A Coulomb centre in an anisotropic trap

(a) A particle in three dimensions has H = p₁² + p₂² + (4/9)p₃² − 2/r + x²/4 + y²/16 + z²/4, with ħ = 1 and momenta p₁, p₂, p₃ along x, y, z. Enclose its lowest energy E₀.
(b) As in (a), with H = p₁² + p₂² + (4/9)p₃² − 2/r + x²/4 + y²/16 + z².
(c) As in (a), with H = p₁² + p₂² + (4/9)p₃² − 2/r + x²/4 + y²/16 + 4z².

Bounds are rounded outwards (lower ones down, upper ones up). Gaps and percentages come from the rounded numbers as printed.

(a) Split the coefficient of pᵢ² as sᵢ² + tᵢ². Expanding Σ‖(sᵢ∂ᵢ + κxᵢ/r)ψ‖² ≥ 0 gives Σsᵢ²pᵢ² ≥ (κ/r)Σsᵢ(1 − xᵢ²/r²) − κ², and the last sum is at least that of the two smallest sᵢ, so κ can be set to cancel the Coulomb term. The rest of each kinetic term goes to the trap, as t²p² + w²x² ≥ tw.

All of the kinetic energy: s = (1, 1, 2/3) needs κ = 2/(2/3 + 1) = 6/5, so E₀ ≥ −36/25 = −1.44.

One share for all axes: s = (24/25, 24/25, 16/25) leaves t = (7/25, 7/25, 14/75), and needs κ = 2/(16/25 + 24/25) = 5/4, so E₀ ≥ −25/16 + 7/50 + 7/100 + 7/75 = −1511/1200 > −1.26.

A radial state sees the averages over the axes, (22/27)(−∇² + V) with V = 81r²/352 − 27/(11r); call the bracket's lowest level ε. The state ψ = e^(−ar) has ⟨rⁿ⁺¹⟩/⟨rⁿ⟩ = (n + 3)/(2a), and kinetic energy a². So ⟨−∇² + V⟩ = a² + 243/(352a²) − 27a/11, which has a minimum near a = 1.45, and a = 3/2 gives ε ≤ 9/4 + 27/88 − 81/22 = −9/8 < −1.12. Hence, from the unrounded value, E₀ ≤ (22/27)ε ≤ −11/12 < −0.91.

So −1.26 ≤ E₀ ≤ −0.91, a gap of 21% of the kinetic energy (1.68). Numerically (uncertified) E₀ ≈ −1.029. On the same scale the lower bounds −1.44 and −1.26 miss it by 24% and 14%, and the upper by 7.1%.

(b) All of the kinetic energy: s = (1, 1, 2/3) needs κ = 2/(2/3 + 1) = 6/5, so E₀ ≥ −36/25 = −1.44.

One share for all axes: s = (12/13, 12/13, 8/13) leaves t = (5/13, 5/13, 10/39), and needs κ = 2/(8/13 + 12/13) = 13/10, so E₀ ≥ −169/100 + 5/26 + 5/52 + 10/39 = −2233/1950 > −1.15.

A radial state sees the averages over the axes, (22/27)(−∇² + V) with V = 189r²/352 − 27/(11r); call the bracket's lowest level ε. Take ψ = (1 + 3r/2)φ with φ = e^(−9r/4), so that ψ′/φ = −27r/8 − 3/4. Averaging over the normalized φ², ⟨rⁿ⁺¹⟩/⟨rⁿ⟩ = 2(n + 3)/9, so ⟨1/r⟩ = 9/4, ⟨r⟩ = 2/3, ⟨r²⟩ = 16/27, ⟨r³⟩ = 160/243 and ⟨r⁴⟩ = 640/729. Then
  norm = ⟨9r²/4 + 3r + 1⟩ = 4/3 + 2 + 1 = 13/3
  kinetic = ⟨729r²/64 + 81r/16 + 9/16⟩ = 27/4 + 27/8 + 9/16 = 171/16
  potential = ⟨1701r⁴/1408 + 567r³/352 + 189r²/352 − 243r/44 − 81/11 − 27/(11r)⟩ = 35/33 + 35/33 + 7/22 − 81/22 − 81/11 − 243/44 = −1865/132
and ε ≤ (171/16 − 1865/132)/(13/3) = −1817/2288 < −0.79. Hence, from the unrounded value, E₀ ≤ (22/27)ε ≤ −1817/2808 < −0.64.

So −1.15 ≤ E₀ ≤ −0.64, a gap of 27% of the kinetic energy (1.88). Numerically (uncertified) E₀ ≈ −0.859. On the same scale the lower bounds −1.44 and −1.15 miss it by 31% and 15%, and the upper by 12%.

(c) All of the kinetic energy: s = (1, 1, 2/3) needs κ = 2/(2/3 + 1) = 6/5, so E₀ ≥ −36/25 = −1.44.

One share for all axes: s = (12/13, 12/13, 8/13) leaves t = (5/13, 5/13, 10/39), and needs κ = 2/(8/13 + 12/13) = 13/10, so E₀ ≥ −169/100 + 5/26 + 5/52 + 20/39 = −1733/1950 > −0.89.

A share for each axis: s = (24/25, 24/25, 8/15) leaves t = (7/25, 7/25, 2/5), and needs κ = 2/(8/15 + 24/25) = 75/56, so E₀ ≥ −5625/3136 + 7/50 + 7/100 + 4/5 > −0.79.

A radial state sees the averages over the axes, (22/27)(−∇² + V) with V = 621r²/352 − 27/(11r); call the bracket's lowest level ε. Take ψ = (1 + 3r)φ with φ = e^(−3r), so that ψ′/φ = −9r. Averaging over the normalized φ², ⟨rⁿ⁺¹⟩/⟨rⁿ⟩ = (n + 3)/6, so ⟨1/r⟩ = 3, ⟨r⟩ = 1/2, ⟨r²⟩ = 1/3, ⟨r³⟩ = 5/18 and ⟨r⁴⟩ = 5/18. Then
  norm = ⟨9r² + 6r + 1⟩ = 3 + 3 + 1 = 7
  kinetic = ⟨81r²⟩ = 27
  potential = ⟨5589r⁴/352 + 1863r³/176 + 621r²/352 − 243r/11 − 162/11 − 27/(11r)⟩ = 3105/704 + 1035/352 + 207/352 − 243/22 − 162/11 − 81/11 = −17739/704
and ε ≤ (27 − 17739/704)/7 = 1269/4928 < 0.26. Hence, from the unrounded value, E₀ ≤ (22/27)ε ≤ 47/224 < 0.21.

So −0.79 ≤ E₀ ≤ 0.21, a gap of 43% of the kinetic energy (2.30). Numerically (uncertified) E₀ ≈ −0.401. On the same scale the lower bounds −1.44, −0.89 and −0.79 miss it by 45%, 21% and 17%, and the upper by 27%.